Diffusion coefficient of a lattice gas whose particles have two internal states

Each site of an infinite chain is empty (0) or holds one particle, in state X or Y. Strings of adjacent sites change at these rates:
X0 ⇌ 0X: 2 both ways
Y0 ⇌ 0Y: 1 both ways
XY ⇌ YX: 1 both ways
X ⇌ Y: 1/2 forward, 3/2 back
XX ⇌ YY: 1 forward, 9 back
In equilibrium the sites are independent, and 0, X, Y have probabilities 1/5, 3/5, 1/5. Particles are conserved, so there is no gap: if nothing else is conserved, hydrodynamics predicts that a wave of small wave number k relaxes at the rate Dk². Bound the Green–Kubo coefficient D.

Bounds are rounded outwards (lower ones down, upper ones up). Percentages come from the printed bounds, and the one after “at least” is rounded down.

The density is 4/5, and the particle number's variance per site is χ = 4/25. By the Varadhan–Spohn formula, Dχ is the infimum of ΣPc(d + δG)². The sum is over the forward moves, of probability P, rate c and particle displacement d, and δG is the change in any weighted count G of local patterns. G = 0 gives Dχ ≤ (3/25)(2) + (1/25) = 7/25, so D ≤ 7/4.

Upper bounds. Let N count a pattern, with * for any site. Scaling one count optimally removes b²/A, where b = ΣPc·d·δG and A = ΣPc·δG². For G = N(XY) − N(YX), the flux Pc splits by (d, δG), apart from (0, 0), as (0, −2): 3/625, (0, −1): 18/125, (0, 1): 66/625, (1, −2): 9/625, (1, −1): 12/625, (1, 0): 4/25, (1, 1): 48/625, (1, 2): 6/625. The distinct gains from a pattern of up to 3 sites that contains no 0, alone or less its mirror image:
G | b | A | D ≤
N(XY) | 3/125 | 309/625 | 1.743
N(XXY) | 9/625 | 0.3522 | 1.747
N(XYY) | 3/625 | 0.3630 | 1.750
N(XY) − N(YX) | 6/125 | 288/625 | 1.719
N(XXY) − N(YXX) | 18/625 | 0.3992 | 1.738
N(XYY) − N(YYX) | 6/625 | 0.2095 | 1.748
Together, N(XY) − N(YX), N(XYY) − N(YYX) and N(X*Y) − N(Y*X) have A = [[7200,2490,−300], [2490,3273,2670], [−300,2670,9300]]/15625 and b = (6/125, 6/625, 0). The weights −A⁻¹b = (−0.131, 0.0750, −0.0258) remove b·A⁻¹b, and give D ≤ 1.716.

Lower bounds. Take other reversible rates a, of either sign, on the same moves, such that forward minus backward rates in a window equal h(window less its last site) − h(window less its first). Then ΣPa·δG = 0 for every G, and Cauchy–Schwarz gives Dχ ≥ (ΣPad)²/Σ(Pa²/c).
With each rule padded to 2 sites (an odd extra site goes on the right), take a = 9 for X0→0X, 8 for Y0→0Y, 1 for XY→YX, and otherwise 0. Then h = 9[X] + 8[Y], where brackets test a pattern. So Dχ ≥ (7/5)²/(377/50), and D ≥ 1.624.
With each rule padded to 3 sites (an odd extra site goes on the right), take a = 37 for X00→0X0, 37 for X0X→0XX, 37 for X0Y→0XY, 24 for Y00→0Y0, 24 for Y0X→0YX, 24 for Y0Y→0YY, 4 for XY0→YX0, 1 for XYX→YXX, 1 for XYY→YXY, 3 for 0XX→0YX, 3 for 0XY→0YY, −2 for XX0→XY0, −1 for XX0→YY0, and otherwise 0. Then h = 37[X*] − 3[XX] − 3[XY] + 24[Y*] + 9[YX] + 9[YY]. So Dχ ≥ (27/5)²/(27009/250), and D ≥ 1.686.

Optimizing over all patterns, or all such rates, within a window:
sites | independent choices of a | D ≥ | D ≤ | seconds
2 | 3 | 1.631 | 1.7188 | <0.01
3 | 7 | 1.688 | 1.71506 | 0.01
4 | 24 | 1.7089 | 1.71461 | 0.1
5 | 68 | 1.7130 | 1.71456 | 1
6 | 209 | 1.71411 | – | 2

So 1.71411 ≤ D ≤ 1.71456, a width of 0.026% of the upper bound. The uncorrelated estimate G = 0 is too high by at least 2.0%. With the same rates at other densities (a on 5 sites, G on 4):
density | bound from G = 0 | D ≥ | D ≤
4/13 | 1.750 | 1.731 | 1.734
4/7 | 1.750 | 1.720 | 1.723
12/13 | 1.750 | 1.709 | 1.711
36/37 | 1.750 | 1.708 | 1.710